Order of two Bloch levels at M in a tetragonal lattice with space group P4₁

A particle in the infinite continuum has H = −∇² + V, with

V = −C₁ + 0.5 C₂
C₁ = sin x sin z − sin y cos z
C₂ = sin(x + y) sin z + sin(x − y) cos z

The coordinates are the phases bᵢ·r of the cell's reciprocal basis, so ∇² = ∂x² + ∂y² + 0.25∂z², with energies in units of ħ²b₁²/2m. Reciprocal vectors G = (h, j, l) have integer entries, and |G|² = h² + j² + 0.25l².

At Bloch vector k = (1/2, 1/2, 0), sector A is even under (x, y, z) → (−y, x, z + π/2). Sector B is odd under (−y, x, z + π/2). Bound their lowest levels, E_A and E_B, and Δ = E_B − E_A.

Bounds are rounded outwards (lower ones down, upper ones up), and each term in a sum's upper bound is rounded up. Percentages and bounds on Δ come from the printed numbers.

Term by term V ≥ −(1×2 + 0.5×2) = −3, and subdividing the cell proves V ≥ v = −1.73.

Sector A has symmetrized waves of kinetic energy 0.5, 0.75, 0.75, …, of which seven are needed.

function | kinetic energy t | mean square
f₁ = cos(x/2) cos(y/2) | 0.5 | 1/4
f₂ = sin(x/2 + y/2) sin z + sin(x/2 − y/2) cos z | 0.75 | 1/2
f₃ = sin(x/2 + y/2) cos z − sin(x/2 − y/2) sin z | 0.75 | 1/2
f₄ = sin(3x/2 + y/2) sin z + sin(x/2 − 3y/2) cos z | 2.75 | 1/2
f₅ = sin(3x/2 − y/2) sin z − sin(x/2 + 3y/2) cos z | 2.75 | 1/2
f₆ = sin(3x/2 − y/2) cos z + sin(x/2 + 3y/2) sin z | 2.75 | 1/2
f₇ = sin(3x/2 + 3y/2) sin z + sin(3x/2 − 3y/2) cos z | 4.75 | 1/2

C₁f₁ = (1/4) f₂ − (1/4) f₃ + (1/4) f₄ + (1/4) f₅
C₂f₁ = (1/4) f₂ + (1/4) f₄ + (1/4) f₆ + (1/4) f₇
Vf₁ = −0.125 f₂ + 0.25 f₃ − 0.125 f₄ − 0.25 f₅ + 0.125 f₆ + 0.125 f₇

So f₁ has energy θ = 0.5, and squared couplings (after normalization) w₂ = 0.125²×2 = 0.03125, w₃ = 0.25²×2 = 0.125, w₄ = 0.125²×2 = 0.03125, w₅ = 0.25²×2 = 0.125, w₆ = 0.125²×2 = 0.03125 and w₇ = 0.125²×2 = 0.03125. W = V − v is nonnegative with mean 1.73 in f₁, so Cauchy–Schwarz gives W ≥ |Wf₁⟩⟨Wf₁|/⟨f₁, Wf₁⟩ (Aronszajn). This rank-one term lifts the lowest level of −∇² + v from −1.23 to at least E, for any E between that and the next level, −0.98, at which Σ w/(t + v − E) ≤ 1.73²/(E + 1.23) − 1.73. At E = −1 the left side is 0.15625/0.02 + 0.1875/2.02 + 0.03125/4.02 ≤ 7.813 + 0.093 + 0.008 = 7.914 and the right is at least 11.282, so E_A ≥ −1. V averages 0 in f₃, so f₁ + u f₃ has energy (0.5 + u + 1.5 u²)/(1 + 2 u²), and u = −0.5 gives E_A ≤ 0.25.

Sector B starts at t = 0.5, 0.75, 0.75, …, of which seven are needed.

function | t | mean square
g₁ = sin(x/2) sin(y/2) | 0.5 | 1/4
g₂ = sin(x/2 + y/2) sin z − sin(x/2 − y/2) cos z | 0.75 | 1/2
g₃ = sin(x/2 + y/2) cos z + sin(x/2 − y/2) sin z | 0.75 | 1/2
g₄ = sin(3x/2 + y/2) sin z − sin(x/2 − 3y/2) cos z | 2.75 | 1/2
g₅ = sin(3x/2 − y/2) sin z + sin(x/2 + 3y/2) cos z | 2.75 | 1/2
g₆ = sin(3x/2 − y/2) cos z − sin(x/2 + 3y/2) sin z | 2.75 | 1/2
g₇ = sin(3x/2 + 3y/2) sin z − sin(3x/2 − 3y/2) cos z | 4.75 | 1/2

C₁g₁ = (1/4) g₂ − (1/4) g₃ − (1/4) g₄ + (1/4) g₅
C₂g₁ = −(1/4) g₂ + (1/4) g₄ − (1/4) g₆ − (1/4) g₇
Vg₁ = −0.375 g₂ + 0.25 g₃ + 0.375 g₄ − 0.25 g₅ − 0.125 g₆ − 0.125 g₇

Here θ = 0.5, and w₂ = 0.375²×2 = 0.28125, w₃ = 0.25²×2 = 0.125, w₄ = 0.375²×2 = 0.28125, w₅ = 0.25²×2 = 0.125, w₆ = 0.125²×2 = 0.03125 and w₇ = 0.125²×2 = 0.03125. Now W has mean 1.73, and E = −1.02 lies between −1.23 and −0.98. The sum is 0.40625/0.04 + 0.4375/2.04 + 0.03125/4.04 ≤ 10.157 + 0.215 + 0.008 = 10.380, against 1.73²/0.21 − 1.73 ≥ 12.521, so E_B ≥ −1.02. V averages 0 in g₂, so g₁ + u g₂ has energy (0.5 − 1.5 u + 1.5 u²)/(1 + 2 u²), and u = 0.56 gives E_B ≤ 0.09.

So far −1.27 ≤ Δ ≤ 1.09, which leaves the order open. Now let P project on a sector's n functions of least kinetic energy, listed above or not. Ritz's upper bound ignores the rest. Schur's lower bound keeps the couplings to them, but lowers V to −1.73 among them. Aronszajn's lowers W = V + 1.73 ≥ 0 to WP(PWP)⁻¹PW, and also bounds the second level, which Temple's inequality needs.

sector | n | Ritz (upper) | Schur | Aronszajn | Temple | (upper − best lower)/splitting | time
A | 1 | 0.50 | −1.09 | −1.00 | no bound | 656% | 4 ms
A | 3 | 0.22 | −0.49 | −0.35 | no bound | 249% | 4 ms
A | 7 | 0.11 | −0.07 | −0.03 | −1.16 | 61% | 5 ms
A | 17 | 0.046 | 0.023 | 0.025 | −0.174 | 9.2% | 6 ms
A | 42 | 0.03162 | 0.03068 | 0.03073 | 0.01337 | 0.39% | 9 ms
A | 101 | 0.0308618 | 0.0308557 | 0.0308558 | 0.0306380 | 0.0026% | 24 ms
A | 225 | 0.03085645 | 0.03085643 | 0.03085643 | 0.03085608 | 8.7×10⁻⁶% | 89 ms
B | 1 | 0.50 | −1.25 | −1.02 | no bound | 665% | 4 ms
B | 3 | −0.02 | −0.46 | −0.38 | no bound | 157% | 4 ms
B | 7 | −0.07 | −0.31 | −0.27 | −0.73 | 87% | 4 ms
B | 17 | −0.185 | −0.204 | −0.202 | −0.274 | 7.4% | 4 ms
B | 42 | −0.1966 | −0.1980 | −0.1979 | −0.2081 | 0.57% | 8 ms
B | 101 | −0.1977163 | −0.1977256 | −0.1977253 | −0.1978734 | 0.0039% | 32 ms
B | 225 | −0.19772447 | −0.19772448 | −0.19772449 | −0.19772470 | 4.4×10⁻⁶% | 0.1 s

Hence −0.22858093 ≤ Δ ≤ −0.22858090, and B is lower. Among all the levels at this k (uncertified), E_A is band 4 and E_B is band 1.

First-order perturbation theory gives Δ = 0, missing the splitting. Second order gives 0.5 − 0.15625/0.25 − 0.1875/2.25 − 0.03125/4.25 ≈ −0.216 for A, which is provably too low, by about 108% of |Δ|. For B it gives 0.5 − 0.40625/0.25 − 0.4375/2.25 − 0.03125/4.25 ≈ −1.327, which is provably too low, by about 494% of |Δ|.

Against E_A ≈ 0.0309, at n = 7 the Ritz value, 0.1071, is 0.0762 too high and the Schur bound, −0.0617, is 0.0926 too low. The omitted part of the state has mean kinetic energy 3.1 and mean potential −0.3 (uncertified), where the bound assumes −1.73. Giving every omitted function the least of their kinetic energies, 2.75, makes the Schur bound −0.1109, which multiplies its error by 1.5. Using the floor −3 instead makes the Schur bound −0.5809, which multiplies its error by 6.6.